Electron capture from hydrogen (n = 4) into Li²⁺ (n = 10)

An electron in ℝ³ has H = −½Δ − 3/r_A − 1/r_B in atomic units, with A and B fixed R apart. In ξ = (r_A+r_B)/R and η = (r_B−r_A)/R, the level 11mπ of LiH³⁺ has axial angular momentum m = 1, one node in ξ and 8 nodes in η, and 12nπ has one more in η (the names are those of the united atom). How close do their energies E come for 100 ≤ R ≤ 150?

Bounds are rounded outwards (lower ones down, upper ones up). Percentages and the tables' bounds on the gap come from the printed numbers.

A's n = 10 parabolic state with n₁ = 1, n₂ = 7 has E ≈ −0.04500 − 1/R − 30/R² − 650/R³, and B's n = 4 state with n₂ = 1 has E ≈ −1/32 − 3/R + 360/R³. To order 1/R these uncertified curves meet at 2/(11/800) = 145, and with all their terms at 123. Their combinations have 7 + 1 = 8 or 9 nodes in η.

With E = −2p²/R², 2r_Ar_B(H−E) is the sum of X = −∂(ξ²−1)∂ + 1/(ξ²−1) + p²(ξ²−1) − 4Rξ on ξ > 1 and Y = −∂(1−η²)∂ + 1/(1−η²) + p²(1−η²) − 2Rη on |η| < 1. Both levels use X's second eigenvalue α, with Y's ninth or tenth β. Those never coincide, so 11mπ and 12nπ can't cross. As α + β grows with p and vanishes at a level, the level is above a trial energy exactly when α + β > 0 there. On Laguerre and Legendre series, X and Y are diagonal plus a sum of squares. Dropping the squares beyond a cut gives exact floors under α and β, and zeroing the coefficients beyond it gives ceilings.
At R = 123.355 and p = 20.559, 11mπ has α ≤ −373.39 and β ≤ 373.38, so α + β ≤ −0.01, and 12nπ has α ≥ −373.391 and β ≥ 373.393, so α + β ≥ 0.002. In Y, 422.7(1−η²) − 246.7η crests at η = −0.29 with the value 458.7, 85.3 above 11mπ's β ≈ 373.4, so the electron has to tunnel from B to A.

At 123.355, cuts at N Laguerre and L Legendre terms give:
N | L | 11mπ | 12nπ | apart by at least | time
3 | 21 | [−0.0802, −0.0554] | [−0.0694, −0.0521] | overlap | 10 ms
4 | 24 | [−0.0575, −0.0555] | [−0.0557, −0.0547] | overlap | 10 ms
4 | 27 | [−0.05585, −0.05554] | [−0.05566, −0.05549] | overlap | 10 ms
5 | 30 | [−0.0555612, −0.0555561] | [−0.0555562, −0.0555533] | overlap | 20 ms
6 | 33 | [−0.05555669, −0.05555665] | [−0.05555399, −0.05555395] | 0.00000266 | 20 ms
7 | 36 | [−0.05555666, −0.05555665] | [−0.05555396, −0.05555395] | 0.00000269 | 20 ms

From 100 to 150 the two trade places. The last column has each one's probability (uncertified) of being on B's side of the crest in Y's potential.
R | 11mπ | 12nπ | gap ≤ | on B
100 | [−0.0614, −0.0613] | [−0.0591, −0.0590] | 0.0024 | >0.99, 0.01
123.3 | [−0.0555666, −0.0555665] | [−0.0555612, −0.0555611] | 5.5×10⁻⁶ | 0.93, 0.07
123.33 | [−0.0555609, −0.0555608] | [−0.0555575, −0.0555574] | 3.5×10⁻⁶ | 0.80, 0.20
123.355 | [−0.055556658, −0.055556657] | [−0.055553956, −0.055553955] | 2.71×10⁻⁶ | 0.47, 0.53
123.37 | [−0.0555546, −0.0555545] | [−0.0555515, −0.0555514] | 3.2×10⁻⁶ | 0.26, 0.74
123.4 | [−0.0555508, −0.0555507] | [−0.0555460, −0.0555459] | 4.9×10⁻⁶ | 0.08, 0.92
150 | [−0.0533, −0.0532] | [−0.0513, −0.0512] | 0.0021 | <0.01, >0.99

A table says nothing between its rows, but the product RE falls as R grows, by the virial theorem. So on a stretch [x, y] the gap is at least (y × 12nπ's floor at y − x × 11mπ's ceiling at x)/y. For instance,
on [144.4, 150], (144.4×0.0536 − 150×0.0513)/150 ≥ 0.000298;
on [140, 144.4], (140×0.0539 − 144.4×0.052)/144.4 ≥ 0.000257;
on [136.6, 140], (136.6×0.0542 − 140×0.0527)/140 ≥ 0.000183;
on [123.3579, 123.3612], (123.3579×0.0555562 − 123.3612×0.055553)/123.3612 ≥ 1.71×10⁻⁶;
on [123.3547, 123.3579], (123.3547×0.0555567 − 123.3579×0.0555535)/123.3579 ≥ 1.75×10⁻⁶;
on [123.3515, 123.3547], (123.3515×0.0555572 − 123.3547×0.0555541)/123.3547 ≥ 1.65×10⁻⁶;
on [103.4, 107.5], (103.4×0.0603 − 107.5×0.0578)/107.5 ≥ 0.000200;
on [100, 103.4], (100×0.0613 − 103.4×0.0585)/103.4 ≥ 0.000784.
77 stretches prove a gap of at least 1.50×10⁻⁶, 123 stretches (3.3 s) prove 2.50×10⁻⁶, and 197 stretches (5.9 s) prove 2.65×10⁻⁶. So the least gap is in [2.65×10⁻⁶, 2.71×10⁻⁶], which fixes it to 2.3%; its top end is 0.0087% of hydrogen's n = 4 binding energy.

The slopes of the two series differ by 2/R² − 60/R³ − 3030/R⁴ = 8.67×10⁻⁵ at R = 123. With that, Landau–Zener theory (no bound) gives even odds of capture in one passage at the radial speed π(2.71×10⁻⁶)²/(2 ln 2 × 8.67×10⁻⁵) = 1.9×10⁻⁷.